Weighted clusters for the spin-1 bilinear-biquadratic model on the J₁–J₂–J₃ square lattice, J = (1, 0.5, 1), b = −0.5

Spins 1 sit on the infinite J₁–J₂–J₃ square lattice. Its 2D cell has one site (A), and A(1,0) is A shifted by (1,0) cells. Each cell's six bonds form three symmetry classes:
class 1, J₁ = 1: A–A(1,0), A–A(0,1) (first neighbours, making a connected net)
class 2, J₂ = 0.5: A–A(1,1), A–A(1,−1) (second neighbours, making separate nets)
class 3, J₃ = 1: A–A(2,0), A–A(0,2) (third neighbours, making separate nets)
H = Σ J [Sᵢ·Sⱼ + b (Sᵢ·Sⱼ)²] counts each bond once, with b = −0.5 and ħ = 1. Bound the ground-state energy per site, e.

Bounds are rounded outwards (lower ones down, upper ones up). Unless stated otherwise, gaps and percentages come from the printed numbers.

Let c₁, c₂, c₃ be the means of ⟨S·S⟩ over each class and q₁, q₂, q₃ those of ⟨(S·S)²⟩ over each class. Then e = 2c₁ + c₂ + 2c₃ − q₁ − 0.5 q₂ − q₃. One bond has S·S = −2, −1, 1 at total spin 0, 1, 2, with levels −4, −1.5, 0.5 in classes 1 and 3; −2, −0.75, 0.25 in class 2. Term by term, e ≥ −4 × 4 − 2 × 2 = −20.0000.

Any state bounds e from above. These repeat a unit along the given cell vectors, perhaps with commuting or disjoint gates on top, so that interval arithmetic can evaluate them on the infinite lattice.
optimized unit | repeated by | e ≤
eleven unentangled spins | (5,−6) (1,1) | −6.2510
one 8-site cluster | (2,2) (2,−2) | −6.5422
one 10-site and one 2-site cluster joined by four 3-site gates | (4,0) (1,3) | −6.6062

For Anderson's cluster bound, spread one cell's total couplings, 2 for c₁, 1 for c₂, 2 for c₃, −1 for q₁, −0.5 for q₂ and −1 for q₃, over the matching terms in a cluster, to make an operator W. Averaged over its symmetry copies, ⟨W⟩ = e in the ground state, so e ≥ λ for its lowest eigenvalue λ. The weights can be tuned, and other terms added with weights that cancel over equivalent places, since neither changes that average. These are five of 38 clusters tried with tuned weights, each the best trade-off of bound and simplicity in its size range, except IV, picked as a weaker contrast:
I, A with four of its twelve neighbours: A, A(0,1), A(0,−1), A(−1,1), A(−1,−1)
II, a triangle with three of its 18 neighbours: A, A(1,0), A(0,−1), A(1,−1), A(1,1), A(−1,−1)
III, a class-2 bond with six of its 16 neighbours: A, A(1,1), A(1,0), A(0,1), A(−1,0), A(0,−1), A(2,1), A(1,2)
IV, a tetrahedron with four of its 21 neighbours: A, A(2,0), A(1,1), A(1,−1), A(0,1), A(0,−1), A(2,1), A(2,−1)
V, a square with six of its 24 neighbours: A, A(1,0), A(1,2), A(0,2), A(0,1), A(1,1), A(−1,0), A(2,0), A(−1,2), A(2,2)

The table has certified lower bounds on e, with the number of free weights in brackets. The gap is from a row's best bound to the best trial state's energy, relative to 3.2729, that state's depth below the infinite-temperature energy −10/3.
cluster | sites | bonds by class | equal weights | tuned weights | added pair terms | added four-site terms | gap | seconds
I | 5 | 4+2+2 | −10.6525 | −10.1228 (4) | none free | none free | 107% | 0.1
II | 6 | 6+4+2 | −9.9056 | −8.5182 (8) | none free | −8.5163 (9) | 58% | 0.2
III | 8 | 8+8+4 | −8.9710 | −8.2474 (8) | none free | −8.2381 (13) | 50% | 1
IV | 8 | 8+4+6 | −9.0071 | −8.8171 (2) | none free | none free | 68% | 0.4
V | 10 | 11+8+8 | −8.8538 | −8.1726 (12) | −8.1407 (16) | not run | 47% | 11
On V, tuned weights close 30% of the gap from −8.8538 and added pair terms 1.4%. The 6 sites of II beat the 8 of IV by 0.3008.

Number the sites of V from 1 to 10. Each row's terms share its weight evenly.
for | terms | equal weight | mean in a ground state of that W | tuned weight
c₁ | 1–2, 3–4 | 4/11 | 0.522 | 0.72
c₁ | 1–5, 2–6, 3–6, 4–5 | 8/11 | −0.150 | 0.97
c₁ | 1–7, 2–8, 3–10, 4–9 | 8/11 | −0.800 | 0.3
c₁ | 5–6 | 2/11 | −1.598 | 0.01
c₂ | 1–6, 2–5, 3–5, 4–6 | 0.5 | −0.013 | 0.43
c₂ | 5–7, 5–9, 6–8, 6–10 | 0.5 | −0.104 | 0.57
c₃ | 1–4, 2–3 | 0.5 | −1.272 | 0.35
c₃ | 1–8, 2–7, 3–9, 4–10 | 1 | −1.274 | 1.56
c₃ | 7–9, 8–10 | 0.5 | −1.347 | 0.09
q₁ | 1–2, 3–4 | −2/11 | 1.255 | −0.26
q₁ | 1–5, 2–6, 3–6, 4–5 | −4/11 | 1.767 | −0.03
q₁ | 1–7, 2–8, 3–10, 4–9 | −4/11 | 2.037 | −0.76
q₁ | 5–6 | −1/11 | 3.553 | 0.05
q₂ | 1–6, 2–5, 3–5, 4–6 | −0.25 | 1.663 | −0.57
q₂ | 5–7, 5–9, 6–8, 6–10 | −0.25 | 1.623 | 0.07
q₃ | 1–4, 2–3 | −0.25 | 2.686 | −0.76
q₃ | 1–8, 2–7, 3–9, 4–10 | −0.5 | 2.638 | −0.16
q₃ | 7–9, 8–10 | −0.25 | 2.696 | −0.08
Equal weights let c₁ be −1.598 on 5–6 but 0.522 on the equivalent 1–2. Tuning gives these two terms the weights 0.010 and 0.36, and both means become −0.212 in a mixture of the tuned W's lowest states. For total Sᶻ = 0, 1, 2, 3, 4, W's lowest levels are −8.1757, −8.1709, −8.1709, −7.7030, −7.3447, and no other sector goes below the least of them. With these rounded weights, interval Cholesky factorization proves W ≥ −8.1758, so e ≥ −8.1758. The table's −8.1726 comes from a separate certificate, with the weights tuned to seven decimals.

That optimum still tells apart operators that the lattice makes equivalent. Added terms equalize the sets (a) and (b) in turn.
set | added terms | mean just before its turn | weight
(a) | (S·S)² on 1–3, 2–4 | 1.423 | −0.79
(a) | (S·S)² on 1–9, 2–10, 3–8, 4–7 | 1.496 | 0.73
(a) | (S·S)² on 5–8, 5–10, 6–7, 6–9 | 1.608 | 0.06
(b) | S·S on 1–3, 2–4 | 0.114 | −0.2
(b) | S·S on 1–9, 2–10, 3–8, 4–7 | 0.148 | 0.32
(b) | S·S on 5–8, 5–10, 6–7, 6–9 | 0.115 | −0.12
The 18 earlier weights are now 1.24, 0.73, 0.01, 0.02, 0.45, 0.55, 0.57, 1.2, 0.23, 0.34, −0.24, −1.17, 0.07, −0.53, 0.03, −0.59, −0.39, −0.02. With this rounding, W ≥ −8.1428, so e ≥ −8.1428, a gain of 0.033. With unrounded weights, the two steps bring 83% and 17% of the gain. The table's −8.1407 comes from a separate certificate, with the weights tuned to seven decimals.

The best lower bound is the table's entry for V with added pair terms, whose certificate isn't printed. So −8.1407 ≤ e ≤ −6.6062, which is 0.3552 to 1.8897 below the unentangled state's −6.2510.
uncertified mean | optimum of cluster V | best trial state | difference × coefficient in e
c₁ | −0.1864 | −0.0789 | 0.2150
c₂ | −0.1036 | −0.0142 | 0.0894
c₃ | −1.2076 | −1.0148 | 0.3856
q₁ | 1.6994 | 1.5852 | 0.1142
q₂ | 1.7219 | 1.4935 | 0.1142
q₃ | 2.6886 | 2.0726 | 0.6160
The last column adds up to 1.5344, which differs from cluster V's gap of 1.5345 owing to rounding.

Retuning cluster III, without added terms, at other values of b gives these bounds, beside some of its uncertified means:
b | e ≥ | q₁ | q₂ | q₃
−1.1 | −14.8953 | 2.17 | 1.79 | 2.61
−0.9 | −12.6401 | 2.10 | 1.74 | 2.63
−0.7 | −10.4177 | 2.00 | 1.66 | 2.67
−0.3 | −6.1541 | 1.68 | 1.46 | 2.69
−0.1 | −4.1876 | 1.48 | 1.36 | 2.55
0.3 | −0.8919 | 1.28 | 1.32 | 1.61
Used as a trial state at another b, the original ground state has energy e + (2q₁ + q₂ + 2q₃)(b + 0.5), which can't be below that row's bound. Since e ≤ −6.6062, b = 0.3 gives 2q₁ + q₂ + 2q₃ ≥ (−0.8919 + 6.6062)/0.8 ≥ 7.142 and b = −1.1 gives 2q₁ + q₂ + 2q₃ ≤ (−14.8953 + 6.6062)/(−0.6) ≤ 13.816.